Weighted clusters for the SU(3) Heisenberg model on a bond-depleted body-centred cubic lattice, J = (1, 1, 0.4, 1)

SU(3) spins, each with three colours, sit on an infinite body-centred cubic lattice with 1/8 of its bonds removed. Its 3D cell has four sites (A1 to A4), and A2(0,1,0) is A2 shifted by (0,1,0) cells. Each cell's 14 bonds form four symmetry classes:
class 1, J₁ = 1: A1–A2, A1–A2(0,1,0), A3–A4, A3–A4(0,1,0) (making chains)
class 2, J₂ = 1: A1–A2(−1,0,0), A1–A2(−1,1,0), A3–A4(−1,0,0), A3–A4(−1,1,0) (making chains)
class 3, J₃ = 0.4: A1–A3, A1–A3(−1,0,0), A2–A4, A2–A4(−1,0,0) (making chains)
class 4, J₄ = 1: A1–A4(−1,0,−1), A2–A3(1,−1,−1) (making dimers)
H = Σ J Pᵢⱼ counts each bond once. Pᵢⱼ swaps two sites' colours. Bound the ground-state energy per site, e.

Bounds are rounded outwards (lower ones down, upper ones up). Gaps and percentages come from the printed numbers.

Let p₁, p₂, p₃, p₄ be the means of ⟨P⟩ over each class. Then e = p₁ + p₂ + 0.4 p₃ + 0.5 p₄. The contents of Young diagrams with at most three rows show 2p₁ + 2p₂ + p₄ ≥ −2 on a five-arm star (A1, A2, A2(−1,0,0), A2(0,1,0), A2(−1,1,0), A4(−1,0,−1)) and 2p₁ + 2p₂ + 2p₃ + p₄ ≥ −2 on a seven-arm star (A1, A2, A3, A2(−1,0,0), A2(0,1,0), A3(−1,0,0), A2(−1,1,0), A4(−1,0,−1)). Multiplying by 0.3 and 0.2 and summing gives e ≥ −1.0000.

Any state bounds e from above. These repeat a unit along the given cell vectors, perhaps with commuting or disjoint gates on top, so that interval arithmetic can evaluate them on the infinite lattice.
optimized unit | repeated by | e ≤
eight unentangled spins | (1,0,0) (1,−1,−2) (0,1,0) | 10⁻⁶
two 9-site and one 6-site cluster | (2,−1,−1) (1,0,1) (0,2,0) | −0.3005
two 9-site and one 6-site cluster joined by eight 3-site gates | (2,−1,−1) (1,0,1) (0,2,0) | −0.4296

For Anderson's cluster bound, spread one cell's total couplings, 4 for p₁, 4 for p₂, 1.6 for p₃ and 2 for p₄, over the matching terms in a cluster, to make an operator W. Averaged over its symmetry copies, ⟨W⟩ = 4e in the ground state, so e ≥ λ/4 for its lowest eigenvalue λ. The weights can be tuned, and other terms added with weights that cancel over equivalent places, since neither changes that average. These are four of 28 clusters tried with tuned weights, each the best trade-off of bound and simplicity in its size range, except III, picked as a weaker contrast:
I, a square with three of its 20 neighbours: A1, A2(−1,0,0), A3(0,−1,−1), A4(−1,0,−1), A1(−1,0,0), A2(−1,1,0), A3(−1,0,0)
II, A1 with its seven neighbours and one further site: A1, A3(−1,0,0), A3, A4(−1,0,−1), A2(−1,0,0), A2(−1,1,0), A1(−1,0,0), A2, A2(0,1,0)
III, a square with five of its 20 neighbours: A1, A2(−1,0,0), A3(0,−1,−1), A4(−1,0,−1), A1(−1,0,0), A2(−1,1,0), A3(0,0,−1), A4(0,0,−1), A2(0,0,−1)
IV, A1 with its seven neighbours and two further sites: A1, A3(−1,0,0), A3, A4(−1,0,−1), A2(−1,0,0), A2(−1,1,0), A1(−1,0,0), A2, A2(0,1,0), A1(1,0,0)

The table has certified lower bounds on e, with the number of free weights in brackets. The gap is from a row's best bound to the best trial state's energy, relative to 1.3963, that state's depth below the infinite-temperature energy 29/30.
cluster | sites | bonds by class | equal weights | tuned weights | added pair terms | added three-site terms | gap | seconds
I | 7 | 2+3+2+2 | −1.4838 | −1.3635 (5) | −1.3291 (8) | −1.2975 (18) | 62% | 0.5
II | 9 | 4+2+3+1 | −1.2303 | −0.9618 (3) | −0.9559 (7) | −0.9516 (15) | 37% | 2
III | 9 | 4+4+2+3 | −1.3203 | −1.2951 (4) | −1.2669 (9) | −1.2594 (27) | 59% | 2
IV | 10 | 4+4+4+1 | −1.3916 | −0.9613 (5) | −0.9553 (11) | not run | 38% | 3
On II, tuned weights close 34% of the gap from −1.2303, added pair terms 0.74% and added three-site terms 0.54%.

Number the sites of II from 1 to 9. Each row's terms share its weight evenly.
for | terms | equal weight | mean in a ground state of that W | tuned weight
p₁ | 1–8, 1–9 | 2 | −0.026 | 4
p₁ | 5–7, 6–7 | 2 | −0.494 | 0
p₂ | 1–5, 1–6 | 4 | −0.464 | 4
p₃ | 1–2 | 8/15 | 0.321 | 0.8
p₃ | 1–3 | 8/15 | 0.092 | 0.8
p₃ | 2–7 | 8/15 | −0.977 | 0
p₄ | 1–4 | 2 | −0.862 | 2
Equal weights let p₃ be −0.977 on 2–7 but 0.321 on the equivalent 1–2. Tuning gives these two terms the weights 0 and 0.80, and both means become 0.025 in a mixture of the tuned W's lowest states. For the Young diagrams [6,2,1], [7,1,1], [5,2,2], [5,3,1], [4,3,2], W's lowest levels are −3.8482, −3.8482, −3.8192, −3.8192, −3.7456, and no other sector goes below the least of them. With these rounded weights, interval Cholesky factorization proves W ≥ −3.8482, so e ≥ −0.9621. The table's −0.9618 comes from a separate certificate, with the weights tuned to seven decimals.

That optimum still tells apart operators that the lattice makes equivalent. Added terms equalize the set below, the best of up to four tried, using two of the four further free weights.
added terms | mean beforehand | weight
P on 1–7 | 0.450 | −0.046
P on 2–3 | 0.999 | 0.045
P on 5–8, 6–9 | 0.893 | 0.001
The seven earlier weights are now 3.992, 0.008, 4, 0.815, 0.805, −0.02, 2. With this rounding, W ≥ −3.8238, so e ≥ −0.9560, a gain of 0.0061. The table's −0.9559 comes from a separate certificate, with all seven free weights tuned to seven decimals.

The best lower bound is the table's entry for II with added three-site terms, whose certificate isn't printed. So −0.9516 ≤ e ≤ −0.4296, which is 0.4296 to 0.9516 below the unentangled state's 0.
uncertified mean | optimum of cluster II | best trial state | difference × coefficient in e
p₁ | −0.3623 | −0.2770 | 0.0853
p₂ | −0.3304 | −0.1584 | 0.1720
p₃ | 0.0285 | 0.1371 | 0.0434
p₄ | −0.5407 | −0.0982 | 0.2213
The last column adds up to 0.5220, which is cluster II's gap.

Retuning cluster II, without added terms, at other values of J₄ gives these bounds, beside its uncertified means:
J₄ | e ≥ | p₁ | p₂ | p₃ | p₄
0.25 | −0.9302 | −0.46 | −0.49 | 0.02 | 0.08
0.5 | −0.9276 | −0.45 | −0.48 | 0.02 | −0.03
0.75 | −0.9381 | −0.43 | −0.47 | 0.02 | −0.13
1.25 | −1.0852 | −0.24 | −0.24 | 0.03 | −0.99
1.5 | −1.2095 | −0.23 | −0.24 | 0.03 | −1.00
2 | −1.4588 | −0.23 | −0.24 | 0.03 | −1.00